A moment hierarchy for spins 1 on a polyhedron of 1 triangle, 6 quadrilaterals, 3 pentagons and 4 hexagons

All 21 sites have spin s = 1. H = Σ J Sᵢ·Sⱼ over 33 bonds:
J = 1 on the path 1–2–…–21, 1–14, 1–18, 2–13, 3–19, 4–21, 5–12, 6–11, 7–21, 8–20, 9–16, 10–15, 17–20, 19–21
It has 1.0×10¹⁰ states and 6 site symmetries. Enclose its ground-state energy E₀.

Bounds are rounded outwards (lower ones down, upper ones up). Gaps and percentages come from the printed bounds.

Luttinger–Tisza. As a matrix, J + diag(μ) ⪰ 0 for μ = 2.71 on {1,2,5,6,9,16}, 2.53 on {3,4,7,8,17,18}, 2.96 on {10…15} and 2.46 on {19,20,21}. Then H + ½Σ μSᵢ² is a sum of squares, and E₀ ≥ −½Σ μ s(s+1) = −½(6×2.71×2 + 6×2.53×2 + 6×2.96×2 + 3×2.46×2) ≥ −56.580. With s² instead, unentangled states have ⟨H⟩ ≥ −28.290.

Or split H into solvable pieces and their symmetry images, and add up the minima. S(A) sums the spins on the sites A:
  0.5 S₁₉·S(3,18,20,21) ≥ −0.5×1×(4 + 1) = −2.5; likewise S₂₀·S(8,17,19,21) and S₂₁·S(4,7,19,20)
  0.5 S₁·S(2,14,18) ≥ −0.5×1×(3 + 1) = −2 [6 images]
  0.5 S₃·S(2,4,19) ≥ −0.5×1×(3 + 1) = −2 [6 images]
  0.5 S₁₀·S(9,11,15) ≥ −0.5×1×(3 + 1) = −2 [6 images]
Pairs in several pieces get their full J: 2×0.5 = 1 on 1–2, 1–14, 1–18, 3–4, 3–19, 10–11, 10–15, 19–20 (and pairs equivalent by symmetry). So E₀ ≥ −3×2.5 − 6×2 − 6×2 − 6×2 = −43.5. Luttinger–Tisza's optimum would make 0.5 S₁₀·S(9,11,15) ≈ −2.96, below its minimum.

Singlets on 2–13, 3–19, 4–21, 5–12, 6–7, 8–20, 9–16, 10–11, 14–15, 17–18 give E₀ ≤ −10×2 = −20.

Matrix-product states of spin 0 keeping 10, 30, 100 and 300 multiplets (23 s) certify E₀ ≤ −35.430, −36.460, −36.686 and −36.712. From below, minimize ⟨H⟩ over moments that obey ⟨O†O⟩ ≥ 0 for O in a growing span of operators, and two commutator conditions that any ground state meets. Quadratics are Sᵢ·Sⱼ, Sᵢ×Sⱼ and the symmetric traceless tensors SᵢᵃSⱼᵇ (also with i = j). Gaps are relative to the best trial energy, −36.712:
  the identity and the 21 spins, which is Luttinger–Tisza with the best μ (40 moments, <0.1 s): E₀ ≥ −56.474, gap 54%
  + quadratics on the 33 bonds (454 moments, 0.2 s): E₀ ≥ −38.695, gap 5.4%
  + quadratics on 90 pairs within distance 2 (1914 moments, 5 s): E₀ ≥ −38.326, gap 4.4%
  + ⟨[H, Sᵢ·Sⱼ×Sₖ]⟩ = 0 on connected sites (1914 moments, 5 s): E₀ ≥ −38.319, gap 4.4%
  + ⟨[O†, [H, O]]⟩ ≥ 0 on bonds (1914 moments, 5 s): E₀ ≥ −38.291, gap 4.3%
So −1.8234 ≤ E₀/21 ≤ −1.7481. Entanglement gains at least −28.29 + 36.712 = 8.422, and the enclosure's width, 1.579, is 19% of that.

The quadratics gain 18.148 in reaching −38.326. That bound falls to −39.754 (8% of the gain lost) without Sᵢ·Sⱼ, falls to −47.545 (51% of the gain lost) without Sᵢ×Sⱼ and barely changes without the tensors.

Uncertified mean ⟨Sᵢ·Sⱼ⟩ in the last relaxation (trial state in brackets), for 48 of the 210 pairs:
  distance 1: −1.217 (−1.186) on 3 pairs like 1–2, −1.301 (−1.280) on 6 pairs like 1–14, −1.094 (−1.012) on 6 pairs like 1–18, −1.317 (−1.308) on 3 pairs like 3–4, −1.117 (−1.035) on 6 pairs like 3–19, −1.211 (−1.185) on 3 pairs like 10–11, −1.266 (−1.232) on 3 pairs like 10–15
  distance 2: 0.412 (0.396) on 6 pairs like 1–3
  distance 3: −0.434 (−0.405) on 6 pairs like 1–4
  distance 4: 0.624 (0.575) on 6 pairs like 1–5
The pieces' gap of 18% arises as the trial state's unrounded correlations give 0.5 S₁₉·S(3,18,20,21) ≈ −1.71 against −2.5, 0.5 S₁·S(2,14,18) ≈ −1.74 against −2, 0.5 S₃·S(2,4,19) ≈ −1.68 against −2 and 0.5 S₁₀·S(9,11,15) ≈ −1.85 against −2.

With ⟨H⟩ at most the trial energy, quadratics and commutators certify that in any ground state ⟨Sᵢ·Sⱼ⟩, averaged over the 6 pairs like 1–18, is in [−1.502, −0.448], out of [−2, 1]. Likewise S(S+1) ≤ 14.6, so the total spin is at most 3.